A particle in a wavy disc with the harmonics 2, 4 and 6

A hard wall follows (0.6ρ cos t, ρ sin t), with ρ = 1 + 0.1 cos 2t − 0.05 cos 4t + 0.05 cos 6t. Bound the lowest eigenvalue λ of the continuum −∇² inside.

Bounds, including those on the sums u and v, are rounded outwards (lower ones down, upper ones up). Percentages come from the printed bounds.

The area is 0.6045π, so Faber–Krahn gives λ ≥ 9.566. In polar coordinates, these two sums solve −∇²ψ = k²ψ exactly, for k = 3.16 and 3.27:

u = J₀(3.16r) − 0.52 J₂(3.16r) cos 2θ + 0.35 J₄(3.16r) cos 4θ + 10 J₆(3.16r) cos 6θ
v = J₀(3.27r) − 0.39 J₂(3.27r) cos 2θ − 0.2 J₄(3.27r) cos 4θ + 11 J₆(3.27r) cos 6θ

Along the part of the wall that symmetry doesn't repeat, with each term rounded to four decimals and left out if that gives zero:

t | r, θ | u on the wall | v on the wall
0° | 0.660, 0.0° | 0.1748 − 0.1932 + 0.0138 + 0.0153 = 0.0107 | 0.1337 − 0.1508 − 0.0089 + 0.0204 = −0.0056
7.5° | 0.663, 12.4° | 0.1694 − 0.1764 + 0.0091 + 0.0043 = 0.0064 | 0.1282 − 0.1377 − 0.0059 + 0.0057 = −0.0097
15° | 0.674, 24.1° | 0.1500 − 0.1322 − 0.0016 − 0.0140 = 0.0022 | 0.1085 − 0.1030 + 0.0010 − 0.0186 = −0.0121
22.5° | 0.697, 34.6° | 0.1082 − 0.0730 − 0.0126 − 0.0185 = 0.0041 | 0.0661 − 0.0567 + 0.0081 − 0.0246 = −0.0071
30° | 0.739, 43.9° | 0.0364 − 0.0084 − 0.0205 − 0.0033 = 0.0042 | −0.0063 − 0.0065 + 0.0131 − 0.0044 = −0.0041
37.5° | 0.799, 52.0° | −0.0605 + 0.0564 − 0.0236 + 0.0298 = 0.0021 | −0.1026 + 0.0433 + 0.0151 + 0.0395 = −0.0047
45° | 0.866, 59.0° | −0.1582 + 0.1157 − 0.0193 + 0.0690 = 0.0072 | −0.1977 + 0.0880 + 0.0123 + 0.0914 = −0.0060
52.5° | 0.919, 65.3° | −0.2264 + 0.1635 − 0.0065 + 0.0817 = 0.0123 | −0.2623 + 0.1233 + 0.0041 + 0.1079 = −0.0270
60° | 0.939, 70.9° | −0.2492 + 0.1984 + 0.0105 + 0.0449 = 0.0046 | −0.2835 + 0.1491 − 0.0067 + 0.0593 = −0.0818
67.5° | 0.918, 76.0° | −0.2250 + 0.2221 + 0.0234 − 0.0104 = 0.0101 | −0.2610 + 0.1675 − 0.0149 − 0.0137 = −0.1221
75° | 0.869, 80.9° | −0.1626 + 0.2339 + 0.0282 − 0.0408 = 0.0587 | −0.2020 + 0.1779 − 0.0180 − 0.0541 = −0.0962
82.5° | 0.820, 85.5° | −0.0930 + 0.2352 + 0.0277 − 0.0459 = 0.1240 | −0.1345 + 0.1802 − 0.0177 − 0.0609 = −0.0329
90° | 0.800, 90.0° | −0.0622 + 0.2339 + 0.0268 − 0.0449 = 0.1536 | −0.1043 + 0.1797 − 0.0171 − 0.0597 = −0.0014

A fine grid with a bound on the second derivative proves u ≥ 0.0019 and v ≤ −0.0013 on the whole wall. As v(0) = 1, a nodal domain of v lies inside, so λ ≤ 3.27² = 10.6929. If u were negative somewhere inside, that nodal domain would have the level 3.16², and so by Faber–Krahn an area of at least 0.5791π. For r ≤ 0.2, |Jₘ(x)| ≤ (x/2)ᵐ/m! gives u ≥ J₀(0.632) − 0.027 > 0. The remaining area 0.5645π is too small. So u is positive, and by Barta λ ≥ 3.16² = 9.9856. Linear programs for the coefficients, which must leave a margin for the gaps in the grid, give:

highest order | lower | upper | gap/upper | time
0 | 6.5 | 13.3 | 51% | 0.2 s
2 | 9.3 | 11.3 | 18% | 0.4 s
4 | 9.3 | 11.2 | 17% | 0.4 s
8 | 10.08 | 10.59 | 4.8% | 0.5 s
14 | 10.22 | 10.50 | 2.7% | 0.8 s
22 | 10.28 | 10.45 | 1.6% | 1.2 s
34 | 10.315 | 10.411 | 0.92% | 1.6 s

The best lower bound, 10.315, beats Faber–Krahn by 7.8%.